The ground-state spin of spins 5/2 on a ring of 11

All 11 sites have spin s = 5/2. H = Σ J Sᵢ·Sⱼ over 11 bonds:
J = 1 on 1–2, 1–11, 2–3, 3–4, 4–5, 5–6, 6–7, 7–8, 8–9, 9–10, 10–11
Without diagonalizing, which total spin from 1/2 to 55/2 has the least energy E(S)? M is the total Sᶻ.

Bounds are rounded outwards (lower ones down, upper ones up). Differences and the percentage come from the printed bounds.

Lieb–Mattis fails on the loop 1–2–3–4–5–6–7–8–9–10–11–1, with its 11 antiferromagnetic bonds. A best collinear state turns 2, 4, 6, 8, 10 down and frustrates 1–11, for an energy −68.75 + 2×6.25 = −56.25 and |M| = 5/2.

S(A) sums the spins on the sites A, and a ⊗ b → c gives the sizes of two spins and of their sum. In a coupled state Sᵢ acts as gᵢS(A) (projection theorem), with g = 1 at first. Joining A to B adds the energy K times the product S(A)·S(B), where K = Σ J gᵢgⱼ over the bonds between them:
  Align S(1,10) to 5: g = 1/2.
  Align S(2,4) to 5: g = 1/2.
  Align S(7,9) to 5: g = 1/2.
  S(2,4) with S₃, 5 ⊗ 5/2 → 5/2: product (8.75 − 30 − 8.75)/2 = −15, K = 2×1×(1/2) = 1, energy −15; g scales by (30 − 15)/8.75 = 12/7 and −5/7.
  S(2,3,4) with S₆, 5/2 ⊗ 5/2 → 5: product (30 − 8.75 − 8.75)/2 = 6.25, K = 0, energy 0; g scales by 1/2 and 1/2.
  S(2,3,4,6) with S₅, 5 ⊗ 5/2 → 5/2: product (8.75 − 30 − 8.75)/2 = −15, K = 1×(3/7) + 1×(1/2) = 13/14, energy −195/14; g scales by (30 − 15)/8.75 = 12/7 and −5/7.
  S(1,10) with S₁₁, 5 ⊗ 5/2 → 5/2: product (8.75 − 30 − 8.75)/2 = −15, K = 2×1×(1/2) = 1, energy −15; g scales by (30 − 15)/8.75 = 12/7 and −5/7.
  S(1,10,11) with S(2…6), 5/2 ⊗ 5/2 → 3: product (12 − 8.75 − 8.75)/2 = −2.75, K = 1×(36/49)×(6/7) = 216/343, energy −594/343; g scales by 1/2 and 1/2.
  S(1…6,10,11) with S₈, 3 ⊗ 5/2 → 11/2: product (35.75 − 12 − 8.75)/2 = 7.5, K = 0, energy 0; g scales by (12 + 7.5)/35.75 = 6/11 and 5/11.
  S(1…6,8,10,11) with S(7,9), 11/2 ⊗ 5 → 1/2: product (0.75 − 35.75 − 30)/2 = −32.5, K = 2×1×(18/77)×(1/2) + 2×1×(5/11)×(1/2) = 53/77, energy −3445/154.
So min E ≤ −2×15 − 195/14 − 594/343 − 3445/154 < −68.030, with S = 1/2. A matrix-product state certifies E(1/2) ≤ −77.22. Any sector with a lower bound above that is out.

Split H − 4M into solvable pieces, whose minima add up to a lower bound. M′ is a piece's own M:
  S₁·S₂ − 2M′ is least at 5/2 ⊗ 5/2 → 1: −7.75 − 2×1 = −9.75; likewise S₁·S₁₁, S₂·S₃, S₃·S₄, S₄·S₅, S₅·S₆, S₆·S₇, S₇·S₈, S₈·S₉, S₉·S₁₀ and S₁₀·S₁₁
The pieces' fields total 2×2 = 4 on every site. The sum is −11×9.75 = −107.25, so at M = S, E(S) ≥ −107.25 + 4S. That reaches −77.22 at S ≈ 7.51, and excludes S ≥ 17/2.

A moment bound minimizes ⟨H⟩ requiring only ⟨O†O⟩ ≥ 0 for spin polynomials O of a given degree (at degree 3, scalars and vectors on connected sites), and that S² acts as S(S+1) in the moments used. Optimality adds two facts about a sector's lowest state: ⟨[H, Sᵢ·Sⱼ×Sₖ]⟩ = 0, and ⟨[O, [H, O]]⟩ ≥ 0 for O = Σ c Sᵢ·Sⱼ. Certified bounds on E(S) (costs are for S = 1/2), with a dash where one wasn't run:
S | multiplets | degree 1 (5 moments, <0.1 s) ≥ | degree 2 (95, <0.1 s) ≥ | + optimality (95, 0.1 s) ≥ | + degree 3 (175, 0.2 s) ≥ | trial ≤
1/2 | 727,650 | −92.218 | −77.815 | −77.737 | −77.455 | −77.220
3/2 | 1,394,855 | −91.684 | −77.325 | −77.220 | −76.950 | −76.444
5/2 | 1,949,156 | −90.793 | −76.466 | – | – | –
7/2 | 2,352,680 | −89.546 | −75.218 | – | – | –
9/2 | 2,586,220 | −87.943 | −73.568 | – | – | –
11/2 | 2,650,165 | −85.983 | −71.517 | – | – | –
13/2 | 2,562,406 | −83.668 | −69.068 | – | – | –
15/2 | 2,353,890 | −80.996 | −66.223 | – | – | –
The spins not listed are already excluded.

Degree 1 removes none; degree 2 removes S = 5/2 to 15/2; optimality removes none; degree 3 removes S = 3/2. E(1/2) is enclosed to 0.235 (0.30% of 77.22). So the ground state has S = 1/2, and not the collinear 5/2. The lowest level of another spin lies between −76.95 + 77.22 = 0.27 and −76.444 + 77.455 = 1.011 higher. In H − hM, no higher spin crosses before h = 0.27.

Uncertified, symmetrized ⟨Sᵢ·Sⱼ⟩ at S = 1/2 in the last relaxation (trial state in brackets), for one bond of each symmetry class: −7.04 (−7.02) on 1–2.